A local energy with a node for an octic potential in three dimensions

(a) A particle in three dimensions has H = −∇² + V with V = 9r⁸ − r⁴/2 − 4r² (ħ²/2m = 1). E₀ < E₁ < … are its levels among radial states. Bound the excited level E₁.
(b) As in (a), with V = 9r⁸ − r⁴ − 4r².

Bounds are rounded outwards (lower ones down, upper ones up). Gaps and percentages come from the rounded numbers as printed.

(a) Here ∇²ψ = ψ″ + 2ψ′/r, with weight r².

Let ξ = P exp(−∫W dr) have one node. States that vanish at ξ's node form a subspace of codimension one, on which Barta's argument works on each side, so E₁ ≥ inf U with U = Hξ/ξ = V + div W − W² + (2WP′ − ∇²P)/P and div W = W′ + 2W/r. W is chosen to cancel the pole, and primes mean d/dr.

Take P = r² − 1/2 and W = 3r. Then
  2WP′ − ∇²P = 12r² − 6 = 12(r² − 1/2)
  V + div W − W² = 9r⁸ − r⁴/2 − 13r² + 9
  U = 9r⁸ − r⁴/2 − 13r² + 21
  U − 551/40 = 9r⁸ − r⁴/2 − 13r² + 289/40 = 9(r⁴ − 1/2)² + (17/2)(r² − 13/17)² + 3/680 ≥ 0
so E₁ ≥ 551/40 > 13.7.

Take P = r² − 2/5 and W = 5r³/2 + 11r/4. Then
  2WP′ − ∇²P = 10r⁴ + 11r² − 6 = (10r² + 15)(r² − 2/5)
  V + div W − W² = 9r⁸ − 25r⁶/4 − 57r⁴/4 + 15r²/16 + 33/4
  U = 9r⁸ − 25r⁶/4 − 57r⁴/4 + 175r²/16 + 93/4
  U − 45/2 = 9r⁸ − 25r⁶/4 − 57r⁴/4 + 175r²/16 + 3/4 = r²(r² − 1)²(9r² + 47/4) + (1/4)(r² − 13/8)² + 23/256 ≥ 0
so E₁ ≥ 45/2 = 22.5.

Upper bound. The eigenvalues of H on any two-dimensional subspace, its Ritz values, lie above E₀ and E₁ in turn. Take φ = e^(−3r²) and the orthogonal χ = (r² − 1/4)φ. Matrix elements are taken as (g, Hh) = ∫(g′h′ + Vgh). Averaging over the normalized φ², ⟨rⁿ⁺²⟩/⟨rⁿ⟩ = (n + 3)/12, so ⟨r²⟩ = 1/4, ⟨r⁴⟩ = 5/48, ⟨r⁶⟩ = 35/576, ⟨r⁸⟩ = 35/768, ⟨r¹⁰⟩ = 385/9216 and ⟨r¹²⟩ = 5005/110592. Then
  (φ, Hφ) = ⟨9r⁸ − r⁴/2 + 32r²⟩ = 105/256 − 5/96 + 8 = 6419/768
  (φ, Hχ) = ⟨9r¹⁰ − 9r⁸/4 − r⁶/2 + 257r⁴/8 − 20r²⟩ = 385/1024 − 105/1024 − 35/1152 + 1285/384 − 5 = −1625/1152
  (χ, Hχ) = ⟨9r¹² − 9r¹⁰/2 + r⁸/16 + 129r⁶/4 − 1281r⁴/32 + 12r²⟩ = 5005/12288 − 385/2048 + 35/12288 + 1505/768 − 2135/512 + 3 = 6217/6144
  ‖χ‖² = ⟨r⁴ − r²/2 + 1/16⟩ = 5/48 − 1/8 + 1/16 = 1/24
The Ritz values solve (E − 6419/768)(E − 6217/256) = 2640625/55296, so E₀ ≤ 12535/768 − √((1529/192)² + 2640625/55296) < 5.8 and E₁ ≤ 12535/768 + √((1529/192)² + 2640625/55296) < 26.9.

So 22.5 ≤ E₁ ≤ 26.9, a gap of 23% of the spacing E₁ − E₀ (18.9). Numerically (uncertified) E₁ ≈ 24.46. On the same scale the lower bounds 13.7 and 22.5 miss it by 57% and 10%, and the upper by 13%.

(b) Take P = r² − 1/2 and W = 3r. Then
  2WP′ − ∇²P = 12r² − 6 = 12(r² − 1/2)
  V + div W − W² = 9r⁸ − r⁴ − 13r² + 9
  U = 9r⁸ − r⁴ − 13r² + 21
  U − 67/5 = 9r⁸ − r⁴ − 13r² + 38/5 = 9(r⁴ − 1/2)² + 8(r² − 13/16)² + 11/160 ≥ 0
so E₁ ≥ 67/5 = 13.4.

Take P = r² − 2/5 and W = 8r³/3 + 161r/60. Then
  2WP′ − ∇²P = 32r⁴/3 + 161r²/15 − 6 = (32r²/3 + 15)(r² − 2/5)
  V + div W − W² = 9r⁸ − 64r⁶/9 − 689r⁴/45 + 7679r²/3600 + 161/20
  U = 9r⁸ − 64r⁶/9 − 689r⁴/45 + 46079r²/3600 + 461/20
  U − 89/4 = r²(r² − 13/12)²(9r² + 223/18) + (2093/2160)(r² − 9/10)² + 269r²/64800 + 121/8000 ≥ 0
so E₁ ≥ 89/4 > 22.2.

Upper bound. Take φ = e^(−3r²) and the orthogonal χ = (r² − 1/4)φ. Averaging over the normalized φ², ⟨rⁿ⁺²⟩/⟨rⁿ⟩ = (n + 3)/12, so ⟨r²⟩ = 1/4, ⟨r⁴⟩ = 5/48, ⟨r⁶⟩ = 35/576, ⟨r⁸⟩ = 35/768, ⟨r¹⁰⟩ = 385/9216 and ⟨r¹²⟩ = 5005/110592. Then
  (φ, Hφ) = ⟨9r⁸ − r⁴ + 32r²⟩ = 105/256 − 5/48 + 8 = 6379/768
  (φ, Hχ) = ⟨9r¹⁰ − 9r⁸/4 − r⁶ + 129r⁴/4 − 20r²⟩ = 385/1024 − 105/1024 − 35/576 + 215/64 − 5 = −1645/1152
  (χ, Hχ) = ⟨9r¹² − 9r¹⁰/2 − 7r⁸/16 + 65r⁶/2 − 641r⁴/16 + 12r²⟩ = 5005/12288 − 385/2048 − 245/12288 + 2275/1152 − 3205/768 + 3 = 18451/18432
  ‖χ‖² = ⟨r⁴ − r²/2 + 1/16⟩ = 5/48 − 1/8 + 1/16 = 1/24
The Ritz values solve (E − 6379/768)(E − 18451/768) = 2706025/55296, so E₀ ≤ 12415/768 − √((503/64)² + 2706025/55296) < 5.7 and E₁ ≤ 12415/768 + √((503/64)² + 2706025/55296) < 26.7.

So 22.2 ≤ E₁ ≤ 26.7, a gap of 24% of the spacing E₁ − E₀ (18.8). Numerically (uncertified) E₁ ≈ 24.20. On the same scale the lower bounds 13.4 and 22.2 miss it by 57% and 11%, and the upper by 13%.